Casimir bounds for spins 3/2 and 5/2 on a polyhedron of 5 triangles, 3 pentagons and 3 hexagons

Sites 1…12 have spin s = 5/2; sites 13, 14, 15 have spin s = 3/2. H = Σ J Sᵢ·Sⱼ over 24 bonds:
J = 4 on 5–15, 6–15, 8–14, 9–14, 11–13, 12–13
J = 3 on 13–14, 13–15, 14–15
J = 2 on 1–2, 1–3, 1–10, 2–3, 2–7, 3–4, 4–5, 4–12, 6–7, 7–8, 9–10, 10–11
J = 1 on 5–6, 8–9, 11–12
Bound E₀, the lowest of its 1.4×10¹¹ energies, by splitting H into solvable pieces.

Bounds, including those in the coupled state's steps, are rounded outwards (lower ones down, upper ones up). Gaps, the slack and its shares come from the printed numbers.

If H is a sum of pieces, E₀ is at least the sum of their lowest eigenvalues. S(A) sums the spins on the sites A, so S(A)² = Σ s(s+1) + 2Σ Sᵢ·Sⱼ. Two such spins of sizes a and b, coupled to c (written a ⊗ b → c), have S(A)·S(B) = [c(c+1) − a(a+1) − b(b+1)]/2. Images are under the 6 symmetries generated by (2 3)(4 7)(5 6)(8 12)(9 11)(13 14) and (1 3 2)(4 7 10)(5 8 11)(6 9 12)(13 15 14).

Minimizing each bond, E₀ ≥ −12×2×(5/2)×(5/2 + 1) − 3×(5/2)×(5/2 + 1) − 6×4×(3/2)×(5/2 + 1) − 3×3×(3/2)×(3/2 + 1) = −396. That would need S₁·S(2,3,10) = −3×8.75 = −26.25, below its minimum −21.25.

A star is a site with some of its neighbours. A linear program shares the couplings among stars:
  1.5 S₁₃·S(11,12,14,15) ≥ −1.5×(3/2)×(8 + 1) = −20.25; likewise S₁₄·S(8,9,13,15) and S₁₅·S(5,6,13,14)
  S₁·S(2,3,10) ≥ −(5/2)×(15/2 + 1) = −21.25; likewise S₂·S(1,3,7) and S₃·S(1,2,4)
  S₄·S(3,5,12) ≥ −(5/2)×(15/2 + 1) = −21.25; likewise S₇·S(2,6,8) and S₁₀·S(1,9,11)
  0.5 S₅·S(4,6,15) ≥ −0.5×(5/2)×(13/2 + 1) = −9.375 [6 images]
  0.5 S₄·S(5,12) ≥ −0.5×(5/2)×(5 + 1) = −7.5; likewise S₇·S(6,8) and S₁₀·S(9,11)
  2 S₁₃·S(11,12) ≥ −2×(3/2)×(5 + 1) = −18; likewise S₁₄·S(8,9) and S₁₅·S(5,6)
Pairs in several pieces get their full J: 2×1 = 2 on 1–2, 1–10; 1 + 2×0.5 = 2 on 4–5; 2×0.5 = 1 on 5–6; 2 + 1.5 + 0.5 = 4 on 5–15; 2×1.5 = 3 on 13–14 (and pairs equivalent by symmetry). So E₀ ≥ −3×20.25 − 3×21.25 − 3×21.25 − 6×9.375 − 3×7.5 − 3×18 = −321. No weights do better: ⟨Sᵢ·Sⱼ⟩ = −7.5 on 1–2, 1–3, 2–3, 4–5, 4–12, 6–7, 7–8, 9–10, 10–11; −6.25 on 1–10, 2–7, 3–4; −6.75 on 5–6, 8–9, 11–12; −4.5 on 5–15, 6–15, 8–14, 9–14, 11–13, 12–13; −2.25 on 13–14, 13–15, 14–15 obeys all such inequalities at this energy. But it makes S(1,2,3)² = 26.25 + 2×(−3×7.5) = −18.75, below its minimum 0.75.

Adding triangles:
  2 S₄·S(3,5,12) ≥ −2×(5/2)×(15/2 + 1) = −42.5; likewise S₇·S(2,6,8) and S₁₀·S(1,9,11)
  S(1,2,3)² ≥ (1/2)×(3/2) = 0.75
  0.5 S(5,6,15)² ≥ 0.5×(1/2)×(3/2) = 0.375; likewise S(8,9,14)² and S(11,12,13)²
  3 S₁₃·S(11,12) ≥ −3×(3/2)×(5 + 1) = −27; likewise S₁₄·S(8,9) and S₁₅·S(5,6)
  1.5 S(13,14,15)² ≥ 1.5×(1/2)×(3/2) = 1.125
Pairs in several pieces get their full J: 3 + 1 = 4 on 5–15 (and pairs equivalent by symmetry). Subtract the squares' s(s+1) terms, 6×8.75 + 6×3.75 = 75. So E₀ ≥ −3×42.5 + 0.75 + 3×0.375 − 3×27 + 1.125 − 75 = −280.5.

S(A)², S(B)² and S(A)·S(B) commute, so mixed pieces are solvable too, bonded or not:
  (3/2) S₁₃·S(11,12,14,15) + (1/6) S(11,12,14,15)² is least at 3/2 ⊗ 6 → 9/2: (3/2)×(−21/2) + (1/6)×42 = −35/4 [3 images]
  2 S₄·S(3,5,12) + (1/6) S(3,5,12)² is least at 5/2 ⊗ 15/2 → 5: 2×(−85/4) + (1/6)×(255/4) = −255/8 [3 images]
  −(1/3) S(5,15)·S(12,13) + (5/36) S(5,15)² + (5/36) S(12,13)² is least at 4 ⊗ 4 → 8: −(1/3)×16 + (5/36)×20 + (5/36)×20 = 2/9 [3 images]
  S(1,2,3)² ≥ (1/2)×(3/2) = 3/4
  (20/9) S₁₃·S(11,12) + (1/3) S(11,12)² is least at 3/2 ⊗ 5 → 7/2: (20/9)×(−9) + (1/3)×30 = −10 [3 images]
  −(1/3) S₁·S₉ ≥ −(1/3)×(5/2)×(5/2) = −25/12; likewise S₁·S₁₁, S₂·S₆, S₂·S₈, S₃·S₅ and S₃·S₁₂
  −(1/3) S₅·S₁₄ ≥ −(1/3)×(5/2)×(3/2) = −5/4; likewise S₆·S₁₃, S₈·S₁₃, S₉·S₁₅, S₁₁·S₁₅ and S₁₂·S₁₄
Pairs in several pieces get their full J: 1/3 − 1/3 = 0 on 1–9, 5–12, 5–13, 5–14; 2/3 + 1/3 = 1 on 5–6; 20/9 + 3/2 + 5/18 = 4 on 5–15; 2×3/2 + 1/3 − 1/3 = 3 on 13–14 (and pairs equivalent by symmetry). Subtract the squares' s(s+1) terms, (11/6)×(15/4) + (25/3)×(35/4) = 1915/24. So E₀ ≥ −3×35/4 − 3×255/8 + 3×2/9 + 3/4 − 3×10 − 6×25/12 − 6×5/4 − 1915/24 = −1001/4.

Any state's mean energy bounds E₀ from above. A collinear state with 2, 4, 6, 8, 10, 13 down frustrates 1–3, 5–15, 9–14, 11–12, 14–15 and gives −4×15 − 11×12.5 − 2×6.75 − 2×6.25 + 6.25 + 6.75 + 12.5 + 2×15 = −168. In a coupled state Sᵢ acts as gᵢS(A) (projection theorem), with g = 1 at first. Joining A to B adds the energy K times the product S(A)·S(B), where K = Σ J gᵢgⱼ over the bonds between them:
  Align S(1,9,11) to 15/2: g = 1/3.
  Align S(2,6,8) to 15/2: g = 1/3.
  Align S(3,5,12) to 15/2: g = 1/3.
  S(1,9,11) with S₁₀, 15/2 ⊗ 5/2 → 5: product (30 − 63.75 − 8.75)/2 = −21.25, K = 3×2×(1/3) = 2, energy −42.5; g scales by (63.75 − 21.25)/30 = 17/12 and −5/12.
  S(3,5,12) with S₄, 15/2 ⊗ 5/2 → 5: product (30 − 63.75 − 8.75)/2 = −21.25, K = 3×2×(1/3) = 2, energy −42.5; g scales by (63.75 − 21.25)/30 = 17/12 and −5/12.
  S(1,9,10,11) with S₁₅, 5 ⊗ 3/2 → 13/2: product (48.75 − 30 − 3.75)/2 = 7.5, K = 0, energy 0; g scales by (30 + 7.5)/48.75 = 10/13 and 3/13.
  S(3,4,5,12) with S₁₄, 5 ⊗ 3/2 → 13/2: product (48.75 − 30 − 3.75)/2 = 7.5, K = 0, energy 0; g scales by (30 + 7.5)/48.75 = 10/13 and 3/13.
  S(2,6,8) with S₇, 15/2 ⊗ 5/2 → 5: product (30 − 63.75 − 8.75)/2 = −21.25, K = 3×2×(1/3) = 2, energy −42.5; g scales by (63.75 − 21.25)/30 = 17/12 and −5/12.
  S(1,9,10,11,15) with S(3,4,5,12,14), 13/2 ⊗ 13/2 → 6: product (42 − 48.75 − 48.75)/2 = −27.75, K = 2×(85/234)×(85/234) + 2×4×(3/13)×(85/234) + 1×(85/234)×(85/234) + 3×(3/13)×(3/13) > 1.22622, energy < −34.027; g scales by 1/2 and 1/2.
  S(1,3,4,5,9,10,11,12,14,15) with S₁₃, 6 ⊗ 3/2 → 9/2: product (24.75 − 42 − 3.75)/2 = −10.5, K = 2×4×(85/468) + 2×3×(3/26) = 251/117, energy −1757/78; g scales by (42 − 10.5)/24.75 = 14/11 and −3/11.
  S(1,3,4,5,9…15) with S(2,6,7,8), 9/2 ⊗ 5 → 1/2: product (0.75 − 24.75 − 30)/2 = −27, K = 2×2×(595/2574)×(17/36) + 2×1×(595/2574)×(17/36) + 2×4×(21/143)×(17/36) > 1.20972, energy < −32.662.
So E₀ ≤ −3×42.5 − 34.027 − 1757/78 − 32.662 < −216.71, with S = 1/2.

method | certified E₀ | relative gap to −233.71
24 bonds | ≥ −396.00 | 69%
+ 81 stars | ≥ −321.00 | 37%
+ 5 triangles | ≥ −280.50 | 20%
25 pieces as above | ≥ −250.25 | 7.1%
best mixed pieces found on pairs, ≤ 6 connected sites, stars or bicliques (0.6 s) | ≥ −249.98 | 7.0%
SDP, ⟨O†O⟩ ≥ 0 for O linear in the spins (22 moments, <0.1 s) | ≥ −295.05 | 26%
SDP, O quadratic (996 moments, 1 s) | ≥ −237.49 | 1.6%
collinear | ≤ −168.00 | 28%
coupled | ≤ −216.71 | 7.3%
matrix-product state (80 multiplets kept, S = 1/2, 7 s) | ≤ −233.71 | 0

Uncertified ⟨Sᵢ·Sⱼ⟩, averaged over images, in the matrix-product state (coupled state in brackets): −3.74 (−3.19) on 1–2, −6.80 (−7.08) on 1–10, −6.64 (−7.08) on 4–5, 0.74 (−3.19) on 5–6, −3.46 (−2.04) on 5–15, −1.10 (−1.30) on 13–14. The last split's slack, −233.71 + 250.25 = 16.54, divides among its pieces by how far their means in that state (from unrounded correlations) exceed their minima:
piece | mean | minimum | share with images
2 S₄·S(3,5,12) + (1/6) S(3,5,12)² | −30.58 | −31.875 | 23%
S(1,2,3)² | 3.8 | 0.75 | 18%
(20/9) S₁₃·S(11,12) + (1/3) S(11,12)² | −9.06 | −10 | 17%
1.5 S₁₃·S(11,12,14,15) + (1/6) S(11,12,14,15)² | −7.97 | −8.75 | 14%
−(1/3) S(5,15)·S(12,13) + (5/36) S(5,15)² + (5/36) S(12,13)² | 0.74 | 2/9 | 9%
−(1/3) S₁·S₉ | −1.83 | −25/12 | 9%
−(1/3) S₅·S₁₄ | −1.02 | −1.25 | 8%
Rounding makes the shares total 98%.